Exactly solvable pieces for the spin-1 Heisenberg model on the Shastry–Sutherland lattice with the diagonals of its squares, J = (1/3, 2/3, 1)

Spins 1 sit on the infinite Shastry–Sutherland lattice with the diagonals of its squares. Its 2D cell has four sites (A1 to A4), and A3(0,−1) is A3 shifted by (0,−1) cells. Each cell's 14 bonds form three symmetry classes:
class 1, J₁ = 1/3: A1–A3, A1–A3(0,−1), A1–A4, A1–A4(−1,0), A2–A3, A2–A3(1,0), A2–A4, A2–A4(0,1) (making a connected net)
class 2, J₂ = 2/3: A1–A2(−1,0), A3–A4(0,1) (making dimers)
class 3, J₃ = 1: A1–A2, A1–A2(−1,−1), A3–A4, A3–A4(−1,1) (diagonals, making chains)
H = Σ J Sᵢ·Sⱼ counts each bond once, with ħ = 1. Bound the ground-state energy per site, e.

Decimal bounds are rounded outwards (lower ones down, upper ones up). Gaps and percentages come from the printed numbers.

Let cₖ be the mean of ⟨S·S⟩ over class k. The classes have 2, 1/2 and 1 bonds per site, so e = (2/3)c₁ + (1/3)c₂ + c₃. An operator inequality on a small piece, averaged over its symmetry copies, constrains c₁, c₂ and c₃ in any state. Minimizing e under such constraints gives a lower bound. A piece's sites are numbered as listed, and a sum of spins shares its letter with its quantum number.

Single bonds allow −2 ≤ c₁, c₂, c₃ ≤ 1, so e ≥ −4, with the optimum c = (−2, −2, −2).

Stars.
(a) On the four-arm star {A1, A2, A3, A4, A2(−1,−1)}, K = S₂+S₃+S₄+S₅ and T = S₁+K give S₁·K = (1/2)T(T+1) − (1/2)K(K+1) − 1, with minimum −5 at (K, T) = (4, 3) (next −4 at (3, 2), then −3 at (2, 1)). Its bonds 1–3, 1–4 (class 1) and 1–2, 1–5 (class 3) give 2c₁ + 2c₃ ≥ −5, which the last optimum's −8 violates.
(b) The four-arm star {A1, A2, A3, A2(−1,0), A2(−1,−1)} has the levels of (a). Its bonds 1–3 (class 1), 1–4 (class 2) and 1–2, 1–5 (class 3) give c₁ + c₂ + 2c₃ ≥ −5, which the last optimum's −8 violates.
By (a) and (b), e = (1/6)(2c₁ + 2c₃) + (1/3)(c₁ + c₂ + 2c₃) ≥ −5/6 − 5/3 = −5/2, now at c = (−1, −1, −3/2).

Simplices.
(c) On the tetrahedron {A1, A2, A3, A4}, T = S₁+S₂+S₃+S₄ gives S₁·S₂ + S₁·S₃ + S₁·S₄ + S₂·S₃ + S₂·S₄ + S₃·S₄ = (1/2)T(T+1) − 4, with minimum −4 at T = 0 (next −3 at 1, then −1 at 2). Its bonds 1–3, 1–4, 2–3, 2–4 (class 1) and 1–2, 3–4 (class 3) give 4c₁ + 2c₃ ≥ −4, which the last optimum's −7 violates.
The new optimum also rests on a piece of an earlier kind.
(d) On the three-arm star {A1, A2, A2(−1,0), A2(−1,−1)}, K = S₂+S₃+S₄ and T = S₁+K give S₁·K = (1/2)T(T+1) − (1/2)K(K+1) − 1, with minimum −4 at (K, T) = (3, 2) (next −3 at (2, 1), then −2 at (1, 0)). Its bonds 1–3 (class 2) and 1–2, 1–4 (class 3) give c₂ + 2c₃ ≥ −4, which the last optimum's −4 just meets.
By (d) and (c), e = (1/3)(c₂ + 2c₃) + (1/6)(4c₁ + 2c₃) ≥ −4/3 − 2/3 = −2, now at c = (−1/2, −2, −1).

Complete multipartite pieces gain nothing, as c = (−1/2, −2, −1) still satisfies all 4 inequalities kept for these pieces, which aren't listed here.

Pieces with weighted inner bonds.
(e) On the 5-site piece {A1, A2(−1,−1), A2, A3, A4}, K = S₃+S₄+S₅, L = S₂+K and T = S₁+L give 2S₁·L + S₃·S₄ + S₃·S₅ + S₄·S₅ = T(T+1) − L(L+1) + (1/2)K(K+1) − 5, with minimum −8 at (K, L, T) = (1, 2, 1) and (2, 3, 2) (next −7 at (0, 1, 0) and (3, 4, 3)). Its bonds 1–4, 1–5, 3–4, 3–5 (class 1) and 1–2, 1–3, 4–5 (class 3), counted with their weights, give 6c₁ + 5c₃ ≥ −8, which the last optimum's −8 just meets.
(f) On the 5-site piece {A1, A2(−1,−1), A3, A2, A2(−1,0)}, K = S₄+S₅, L = S₃+K, M = S₂+L and T = S₁+M give 3S₁·M + S₃·K = (3/2)T(T+1) − (3/2)M(M+1) + (1/2)L(L+1) − (1/2)K(K+1) − 4, with minimum −13 at (K, L, M, T) = (2, 2, 3, 2) and (2, 3, 4, 3) (next −12 at (2, 1, 2, 1)). Its bonds 1–3, 3–4, 3–5 (class 1), 1–5 (class 2) and 1–2, 1–4 (class 3), counted with their weights, give 5c₁ + 3c₂ + 6c₃ ≥ −13, which the last optimum's −29/2 violates.
By (d), (e) and (f), e = (13/75)(c₂ + 2c₃) + (1/15)(6c₁ + 5c₃) + (4/75)(5c₁ + 3c₂ + 6c₃) ≥ −52/75 − 8/15 − 52/75 = −48/25, now at c = (−1/5, −32/25, −34/25).

Trial states give upper bounds.
Put A2 and A4 down and A1 and A3 up in every cell. Then 4 of 8, 2 of 2 and 4 of 4 bonds are antiparallel, so c = (0, −1, −1) and e ≤ −4/3 < −1.3333.
On each antiparallel bond of class 2 or 3, with i up and j down, now apply exp(−2iθ SˣᵢSʸⱼ), and write s = sin θ, u = cos θ. These gates commute, and a partner of spin S shortens a site's mean spin by u^(2S). Summing 2S over a site's partners gives m = 6. With g = uᵐ⁻¹, a gated bond's ⟨S·S⟩ is multiplied by gᵢgⱼ + s(gᵢ + gⱼ), and any other's by u^(2S) for each partner that its ends don't share:
  c₁ = 0
  c₂ = −u¹⁰ − 2su⁵
  c₃ = −u¹⁰ − 2su⁵
At s = 0.18, c ≈ (0, −1.1797, −1.1797) and e ≤ −1.5729.

Each row keeps the pieces above it, except in the last column. Gaps run from the exact fractions above to the −1.5729 of the gated state, relative to its magnitude.
pieces added | inequalities kept for these pieces (the strongest for each left side) | e ≥ | gap | e ≥ from these and single bonds
single bonds | 6 | −4.0000 | 154% | −4.0000
stars | 16 | −2.5000 | 59% | −2.5000
simplices | 2 | −2.0000 | 27% | −2.6667
complete multipartite pieces | 4 | −2.0000 | 27% | −3.1112
pieces with weighted inner bonds | 186 | −1.9200 | 22% | −2.0053
The last column also rests on:
  3c₁ + c₂ + 2c₃ ≥ −8, from equal weights on the complete bipartite graph of 2 + 3 sites {A1, A3, A2, A4, A2(−1,0)}
  −12c₁ + 4c₃ ≥ −8, from weights 2 (1–2, 3–4) and −3 (1–3, 1–4, 2–3, 2–4) on the tetrahedron {A1, A2, A3, A4}
  for simplices, e = (1/3)c₂ + (2/3)c₃ + (1/6)(4c₁ + 2c₃) ≥ −2/3 − 4/3 − 2/3 = −8/3
  for complete multipartite pieces, e = (1/9)c₂ + (5/9)c₃ + (2/9)(3c₁ + c₂ + 2c₃) ≥ −2/9 − 10/9 − 16/9 = −28/9
  for pieces with weighted inner bonds, e = (13/756)(−12c₁ + 4c₃) + (10/189)(6c₁ + 5c₃) + (1/9)(5c₁ + 3c₂ + 6c₃) ≥ −26/189 − 80/189 − 13/9 = −379/189
Of the inequalities kept in all rows together, 200 aren't printed above, as no bound in the table needs them.

So −1.9200 ≤ e ≤ −1.5729. The gated state leaves slack 0.4609 in (d), 2.1015 in (e) and 2.3827 in (f). Multiplied by 13/75, 1/15 and 4/75, that is 23%, 40% and 37% of the gap of 0.3471. With e ≤ −1.5729, single bonds and the lettered inequalities force −0.821 ≤ c₁ ≤ 0.641; c₂ ≤ 0.615; c₃ ≤ −0.359.

Varying J₁ alone also uses:
  2c₃ ≥ −3, from equal weights on the two-arm star {A1, A2, A2(−1,−1)}
  8c₁ + 3c₂ ≥ −9, from weights 3 (3–4) and 2 (1–3, 1–4, 2–3, 2–4) on the braced square {A3, A4(−1,0), A1, A2(−1,0)}
  8c₁ + 2c₃ ≥ −8, from weights 2 (1–2, 1–3, 1–4, 1–5) and 1 (2–3, 4–5) on the bow tie {A1, A3, A4, A3(0,−1), A4(−1,0)}
  9c₁ + 3c₂ + 4c₃ ≥ −12, from weights 3 (1–2, 1–3, 1–4, 1–5) and 1 (2–3, 2–4, 2–5, 4–5) on the 5-site piece {A1, A3, A2(−1,0), A2, A4}
  17c₁ + 3c₂ + 6c₃ ≥ −18, from weights 4 (1–2, 4–5) and 3 (1–3, 1–4, 1–5, 2–3, 2–4, 2–5) on the 5-site piece {A1, A3, A2(−1,0), A2, A4}
The bound is then a broken line:
J₁ | optimal c | e ≥
0 to 1/5 | (−1/12, −1, −3/2) | −11/6 − (1/6)J₁
1/5 to 43/90 | (−1/5, −32/25, −34/25) | −134/75 − (2/5)J₁
43/90 to 5/6 | (−11/32, −133/96, −19/16) | −475/288 − (11/16)J₁
5/6 to 23/18 | (−1/2, −7/6, −1) | −25/18 − J₁
23/18 to 2 | (−1, −1/3, 0) | −1/9 − 2J₁